Casimir bounds for Fe₁₃ as a 13-site fragment of the body-centred cubic lattice

Sites 1, 2, 3, 8, 9, 10, 11 are Fe²⁺ (s = 2); sites 4, 5, 6, 7, 12, 13 are Fe³⁺ (s = 5/2). H = Σ J Sᵢ·Sⱼ over 20 bonds (model values, cm⁻¹):
J = 20 on 8–12, 8–13, 10–12, 10–13
J = 10 on 1–4, 2–7, 3–5, 3–6, 5–8, 5–9, 5–10, 6–8, 6–10, 6–11, 9–12, 11–13
J = −4 on 1–5, 2–6, 4–9, 7–11
Bound E₀, the lowest of its 3.6×10⁹ energies, by splitting H into solvable pieces.

Bounds are rounded outwards (lower ones down, upper ones up). Gaps, the slack and its shares come from the printed numbers.

If H is a sum of pieces, E₀ is at least the sum of their lowest eigenvalues. S(A) sums the spins on the sites A, so S(A)² = Σ s(s+1) + 2Σ Sᵢ·Sⱼ. Two such spins of sizes a and b, coupled to c (written a ⊗ b → c), have S(A)·S(B) = [c(c+1) − a(a+1) − b(b+1)]/2. Images are under the 4 symmetries generated by (8 10) and (1 2)(4 7)(5 6)(9 11)(12 13).

Minimizing each bond, E₀ ≥ −12×10×2×(5/2 + 1) − 4×4×2×(5/2) − 4×20×2×(5/2 + 1) = −1480. That would need S₈·S(5,6,12,13) = −4×7 = −28, below its minimum −22.

A star is a site with some of its neighbours. A linear program shares the couplings among stars:
  5 S₅·S(3,8,9) ≥ −5×(5/2)×(6 + 1) = −87.5; likewise S₅·S(3,9,10), S₆·S(3,8,11) and S₆·S(3,10,11)
  5 S₈·S(5,12,13) ≥ −5×2×(15/2 + 1) = −85; likewise S₈·S(6,12,13), S₁₀·S(5,12,13) and S₁₀·S(6,12,13)
  10 S₁₂·S(8,9,10) ≥ −10×(5/2)×(6 + 1) = −175; likewise S₁₃·S(8,10,11)
  10 S₁·S₄ ≥ −10×2×(5/2 + 1) = −70; likewise S₂·S₇
  −4 S₁·S₅ ≥ −4×2×(5/2) = −20; likewise S₂·S₆
  −4 S₄·S₉ ≥ −4×(5/2)×2 = −20; likewise S₇·S₁₁
Pairs in several pieces get their full J: 2×5 = 10 on 3–5, 5–8, 5–9; 10 + 2×5 = 20 on 8–12 (and pairs equivalent by symmetry). So E₀ ≥ −4×87.5 − 4×85 − 2×175 − 2×70 − 2×20 − 2×20 = −1260. Bicliques such as S(8,10)·S(5,6,12,13) gain nothing.

Any state's mean energy bounds E₀ from above. A collinear state with 3, 4, 7…11 down satisfies every bond and gives −4×100 − 12×50 − 4×20 = −1080. In a coupled state Sᵢ acts as gᵢS(A) (projection theorem), with g = 1 at first. Joining A to B adds the energy K times the product S(A)·S(B), where K = Σ J gᵢgⱼ over the bonds between them:
  Align S(3,9,11) to 6: g = 1/3.
  Align S(5,6,12,13) to 10: g = 1/4.
  Align S(8,10) to 4: g = 1/2.
  S₂ with S₇, 2 ⊗ 5/2 → 1/2: product (0.75 − 6 − 8.75)/2 = −7, K = 10, energy −70; g scales by (6 − 7)/0.75 = −4/3 and 7/3.
  S(2,7) with S(3,9,11), 1/2 ⊗ 6 → 13/2: product (48.75 − 0.75 − 42)/2 = 3, K = −4×(1/3)×(7/3) = −28/9, energy −28/3; g scales by (0.75 + 3)/48.75 = 1/13 and 12/13.
  S₁ with S₄, 2 ⊗ 5/2 → 1/2: product (0.75 − 6 − 8.75)/2 = −7, K = 10, energy −70; g scales by (6 − 7)/0.75 = −4/3 and 7/3.
  S(5,6,12,13) with S(8,10), 10 ⊗ 4 → 6: product (42 − 110 − 20)/2 = −44, K = 4×10×(1/4)×(1/2) + 4×20×(1/4)×(1/2) = 15, energy −660; g scales by (110 − 44)/42 = 11/7 and −4/7.
  S(1,4) with S(2,3,7,9,11), 1/2 ⊗ 13/2 → 7: product (56 − 0.75 − 48.75)/2 = 3.25, K = −4×(4/13)×(7/3) = −112/39, energy −28/3; g scales by (0.75 + 3.25)/56 = 1/14 and 13/14.
  S(1,2,3,4,7,9,11) with S(5,6,8,10,12,13), 7 ⊗ 6 → 1: product (2 − 56 − 42)/2 = −48, K = −2×4×(−2/21)×(11/28) + 6×10×(2/7)×(11/28) = 1034/147, energy −16544/49.
So E₀ ≤ −2×70 − 2×28/3 − 660 − 16544/49 < −1156.2, with S = 1.

method | certified E₀ | relative gap to −1200.5
20 bonds | ≥ −1480.0 | 23%
+ 95 stars | ≥ −1260.0 | 5.0%
+ 22 bicliques | ≥ −1260.0 | 5.0%
+ mixtures of S(A)², S(B)², S(A)·S(B) on pairs, ≤ 6 connected sites, stars or bicliques (0.6 s) | ≥ −1260.0 | 5.0%
SDP, ⟨O†O⟩ ≥ 0 for O linear in the spins (37 moments, <0.1 s) | ≥ −1565.1 | 30%
SDP, O quadratic (1241 moments, 1 s) | ≥ −1202.6 | 0.17%
collinear | ≤ −1080.0 | 10%
coupled | ≤ −1156.2 | 3.7%
matrix-product state (80 multiplets kept, S = 1, 2 s) | ≤ −1200.5 | 0

Uncertified ⟨Sᵢ·Sⱼ⟩, averaged over images, in the matrix-product state (coupled state in brackets): −6.61 (−7.00) on 1–4, 4.23 (1.80) on 1–5, −5.70 (−5.39) on 3–5, 4.40 (2.33) on 4–9, −5.15 (−5.50) on 5–8, −5.71 (−5.39) on 5–9, −5.66 (−5.50) on 8–12, −5.61 (−5.39) on 9–12. The last split's slack, −1200.5 + 1260 = 59.5, divides among its pieces by how far their means in that state (from unrounded correlations) exceed their minima:
piece | mean | minimum | share with images
5 S₅·S(3,8,9) | −82.8 | −87.5 | 32%
10 S₁₂·S(8,9,10) | −169.3 | −175 | 19%
5 S₈·S(5,12,13) | −82.36 | −85 | 18%
10 S₁·S₄ | −66.1 | −70 | 13%
−4 S₁·S₅ | −16.9 | −20 | 10%
−4 S₄·S₉ | −17.6 | −20 | 8%